Hydrogen in a hard sphere with an electric field and a magnetic field

In atomic units and without spin, H = ½(p + A)² − 1/r + 0.8z, with A = (−y, x, 0), in the continuum ball r < 2, with ψ = 0 at its wall. Enclose E, the lowest level with L_z = 0. Levels are counted within that sector.

Bounds are rounded outwards (lower ones and floors down, upper ones up). Gaps come from the printed numbers.

Split off U = 0.8z + 0.5(x² + y²), which is at least −1.6 in the ball. The rest, including L_z, separates, and local energies bound its first levels:
level | orbital | at least | with U = −1.6
1 | 1s | −0.126 | −1.726
2 | 2p | 1.576 | −0.024
3 | 3d | 3.327 | 1.727

Try f = (2 − r)Y(0, 0), where Y(ℓ, m) are normalized spherical harmonics with Condon–Shortley signs.
  zY(0, 0) = r[(√3/3)Y(1, 0)], and ⟨r⟩ = 1.
  (x² + y²)Y(0, 0) = r²[(2/3)Y(0, 0) − (2√5/15)Y(2, 0)], and ⟨r²⟩ = 8/7.
With ⟨½p²⟩ = 5/4 and ⟨1/r⟩ = 5/4, E ≤ 1.25 − 1.25 + 8/21 ≤ 0.381, and the variance is 1.311. Temple's bound E ≥ ⟨H⟩ − variance/(ρ − ⟨H⟩) needs a floor ρ under level 2 but above ⟨H⟩, and −0.024 is too low.

To raise it, replace U by sU − 1.6(1 − s), so that every level rises with s. A floor ρ for one level then stays valid at larger s. There, each negative root of (H − ρ)v = μ(H − ρ)²v in a basis gives a floor ρ + 1/μ for one of the levels below (Lehmann). With 105 polynomials, and each s chosen beforehand from their Ritz values:
s | floor used | new floors, from level 1 | seconds, given the matrices
0.95 | 1.727 for level 3 | −0.046, 1.663 | 0.02
With ρ = 1.663 as the floor for level 2, the single function f gives E ≥ 0.3810 − 1.311/1.282 ≥ −0.7. Two orthogonal functions, each normalized, do better:
function | row of H | row of H² | coefficient
(2 − r)Y(0, 0) | 0.381, 0.913 | 1.456, 5.249 | 5
(2 − r)(r − 1)Y(0, 0) | 0.913, 3.944 | 5.249, 25.163 | −1
That mixture has ⟨H⟩ ≈ 4.339/26 ≈ 0.167, ⟨H²⟩ ≈ 9.073/26 ≈ 0.349 and variance 0.321, so −0.05 ≤ E ≤ 0.17.

Lehmann's lower bound is Temple's for the best mixture. Here it and Ritz's upper bound use polynomials in r, x, y and z that vanish at the wall, and Δ ≈ 1.71 is the distance to level 2.
degree | functions | Lehmann from 1.663 | Ritz | gap/Δ | seconds, given the matrices
1 | 1 | −0.7 | 0.4 | 0.64 | 0.003
2 | 3 | −0.05 | 0.08 | 0.076 | 0.003
3 | 6 | 0.026 | 0.041 | 0.0088 | 0.003
4 | 10 | 0.0343 | 0.0365 | 0.0013 | 0.003
5 | 15 | 0.03578 | 0.03614 | 2.1e-4 | 0.003
7 | 28 | 0.0361096 | 0.0361115 | 1.1e-6 | 0.004
9 | 45 | 0.0361113362 | 0.0361113402 | 2.3e-9 | 0.005
The first floor, −0.024, is below E itself.

The best function has ⟨z⟩ ≈ −0.274 (f has 0) and ⟨x² + y²⟩ ≈ 0.504 (f has 0.762), and its largest weights are 0.9336 on Y(0, 0), 0.0603 on Y(1, 0), 0.0058 on Y(2, 0), 2.5e-4 on Y(3, 0) and 1.1e-5 on Y(4, 0) (uncertified).

Scaling the applied fields:
factor | steps in s | level 2's floor before | after | lower | upper
0.1 | 0 | 1.416 | 1.416 | −0.12319 | −0.12318
0.3 | 1 | 1.096 | 1.592 | −0.10882 | −0.10881
0.7 | 1 | 0.456 | 1.664 | −0.04117 | −0.04116
1 | 1 | −0.024 | 1.663 | 0.03611 | 0.03612
1.3 | 3 | −0.504 | 1.847 | 0.12754 | 0.12755